Order of two Bloch levels at Γ in a hexagonal lattice with space group P6₃/mmc

A particle in the infinite continuum has H = −∇² + V, with

V = −0.2 C₁
C₁ = [sin x − sin y − sin(x − y)] sin z

The coordinates are the phases bᵢ·r of the cell's reciprocal basis, so ∇² = ∂x² + ∂x∂y + ∂y² + 0.5∂z², with energies in units of ħ²b₁²/2m. Reciprocal vectors G = (h, j, l) have integer entries, and |G|² = h² + hj + j² + 0.5l².

At Bloch vector k = (0, 0, 0), sector A is even under (x, y, z) → (−x + y, y, z), and odd under (−x, −x + y, z + π) and (x, y, −z + π). Sector B is even under (x, y, −z + π) and (−x + y, y, z), and odd under (−x, −x + y, z + π). Bound their lowest levels, E_A and E_B, and Δ = E_B − E_A.

Bounds are rounded outwards (lower ones down, upper ones up). Percentages, and bounds on Δ for this V, come from the printed numbers.

Term by term V ≥ −(0.2×3) = −0.6, and subdividing the cell proves V ≥ v = −0.52.

Sector A has symmetrized waves of kinetic energy 0.5, 1.5, 3, …, of which nine are needed.

function | kinetic energy t | mean square
f₁ = cos z | 0.5 | 1/2
f₂ = [cos x + cos y + cos(x − y)] cos z | 1.5 | 3/4
f₃ = [sin x − sin y − sin(x − y)] sin 2z | 3 | 3/4
f₄ = [cos(2x − y) + cos(x − 2y) + cos(x + y)] cos z | 3.5 | 3/4
f₅ = [cos 2x + cos 2y + cos(2x − 2y)] cos z | 4.5 | 3/4
f₆ = cos 3z | 4.5 | 1/2
f₇ = [cos x + cos y + cos(x − y)] cos 3z | 5.5 | 3/4
f₈ = [cos(2x − y) + cos(x − 2y) + cos(x + y)] cos 3z | 7.5 | 3/4
f₉ = [cos 2x + cos 2y + cos(2x − 2y)] cos 3z | 8.5 | 3/4

C₁f₁ = (1/2) f₃
Vf₁ = −0.1 f₃
C₁f₃ = (3/4) f₁ − (1/2) f₂ + (1/2) f₄ − (1/4) f₅ − (3/4) f₆ + (1/2) f₇ − (1/2) f₈ + (1/4) f₉
Vf₃ = −0.15 f₁ + 0.1 f₂ − 0.1 f₄ + 0.05 f₅ + 0.15 f₆ − 0.1 f₇ + 0.1 f₈ − 0.05 f₉

So f₁ has energy θ = 0.5, and squared couplings (after normalization) w₃ = 0.1²×(3/2) = 0.015. Orthogonal to f₁ and f₃, H ≥ t + v ≥ 1.5 − 0.52 = 0.98. So E = 0.4939 is a lower bound if the Schur complement of H − E on f₁ and f₃ is nonnegative. Each other function lowers that by at most the product of its couplings over t + v − E, which leaves 1/2 × [[a, b], [b, c]], with
a = 0.0061
c = 3.75915 − 0.015/0.4861 − 0.015/2.4861 − 0.02625/3.4861 − 0.015/4.4861 − 0.015/6.4861 − 0.00375/7.4861 ≥ 3.70857
b = −0.15
As a > 0 and ac ≥ b², E_A ≥ 0.4939. From above, f₁ + u f₃ has energy (0.5 − 0.3 u + 4.5 u²)/(1 + 1.5 u²), and u = 0.04 gives E_A ≤ 0.4941.

Sector B starts at t = 0.5, 1, 1.5, …, of which six are needed.

function | t | mean square
g₁ = sin z | 0.5 | 1/2
g₂ = sin x − sin y − sin(x − y) | 1 | 3/2
g₃ = [cos x + cos y + cos(x − y)] sin z | 1.5 | 3/4
g₄ = [sin x − sin y − sin(x − y)] cos 2z | 3 | 3/4
g₅ = [cos(2x − y) + cos(x − 2y) + cos(x + y)] sin z | 3.5 | 3/4
g₆ = [cos 2x + cos 2y + cos(2x − 2y)] sin z | 4.5 | 3/4

C₁g₁ = (1/2) g₂ − (1/2) g₄
Vg₁ = −0.1 g₂ + 0.1 g₄
C₁g₂ = (3/2) g₁ − g₃ + g₅ − (1/2) g₆
Vg₂ = −0.3 g₁ + 0.2 g₃ − 0.2 g₅ + 0.1 g₆

Here θ = 0.5, and w₂ = 0.1²×3 = 0.03 and w₄ = 0.1²×(3/2) = 0.015. Keeping g₁ and g₂, with E = 0.434 below 1.5 − 0.52:
a = 0.066 − 0.015/2.046 ≥ 0.0586
c = 1.698 − 0.06/0.546 − 0.06/2.546 − 0.015/3.546 ≥ 1.5603
b = −0.3
As a > 0 and ac ≥ b², E_B ≥ 0.434. From above, g₁ + u g₂ has energy (0.5 − 0.6 u + 3 u²)/(1 + 3 u²), and u = 0.18 gives E_B ≤ 0.446.

So far −0.0601 ≤ Δ ≤ −0.0479, which already puts B lower. Now let P project on a sector's n functions of least kinetic energy, listed above or not. Ritz's upper bound ignores the rest. Schur's lower bound keeps the couplings to them, but lowers V to −0.52 among them. Aronszajn's lowers W = V + 0.52 ≥ 0 to WP(PWP)⁻¹PW, and also bounds the second level, which Temple's inequality needs.

sector | n | Ritz (upper) | Schur | Aronszajn | Temple | (upper − best lower)/splitting | time
A | 1 | 0.5000 | 0.4924 | 0.4925 | 0.4687 | 13% | 5 ms
A | 3 | 0.493991 | 0.493958 | 0.493959 | 0.493870 | 0.057% | 5 ms
A | 7 | 0.4939672 | 0.4939625 | 0.4939626 | 0.4939365 | 0.0081% | 4 ms
A | 16 | 0.49396290 | 0.49396289 | 0.49396289 | 0.49396287 | 1.8×10⁻⁵% | 4 ms
B | 1 | 0.50 | 0.31 | 0.34 | 0.25 | 283% | 5 ms
B | 3 | 0.4442 | 0.4361 | 0.4363 | 0.4140 | 14% | 5 ms
B | 8 | 0.437517 | 0.437502 | 0.437503 | 0.437386 | 0.025% | 6 ms
B | 18 | 0.43750387 | 0.43750385 | 0.43750385 | 0.43750364 | 3.5×10⁻⁵% | 6 ms

Hence −0.05645905 ≤ Δ ≤ −0.05645902, and B is lower. Among all the levels at this k (uncertified), E_A is band 3 and E_B is band 2.

First-order perturbation theory gives Δ = 0, missing the splitting. Second order gives 0.5 − 0.015/2.5 ≈ 0.494000 for A, which is provably too high, by about 0.066% of |Δ|. For B it gives 0.5 − 0.03/0.5 − 0.015/2.5 ≈ 0.434000, which is provably too low, by about 6.2% of |Δ|.

With λV in place of V, the two unrounded second-order sums predict Δ ≈ −0.06 λ².

λ | predicted | certified Δ
−1 | −0.0600 | [−0.0565, −0.0564]
0.25 | −0.00375 | [−0.00374, −0.00373]
0.5 | −0.0150 | [−0.0148, −0.0147]
1 | −0.0600 | [−0.0565, −0.0564]
2 | −0.240 | [−0.198, −0.197]
4 | −0.960 | [−0.587, −0.586]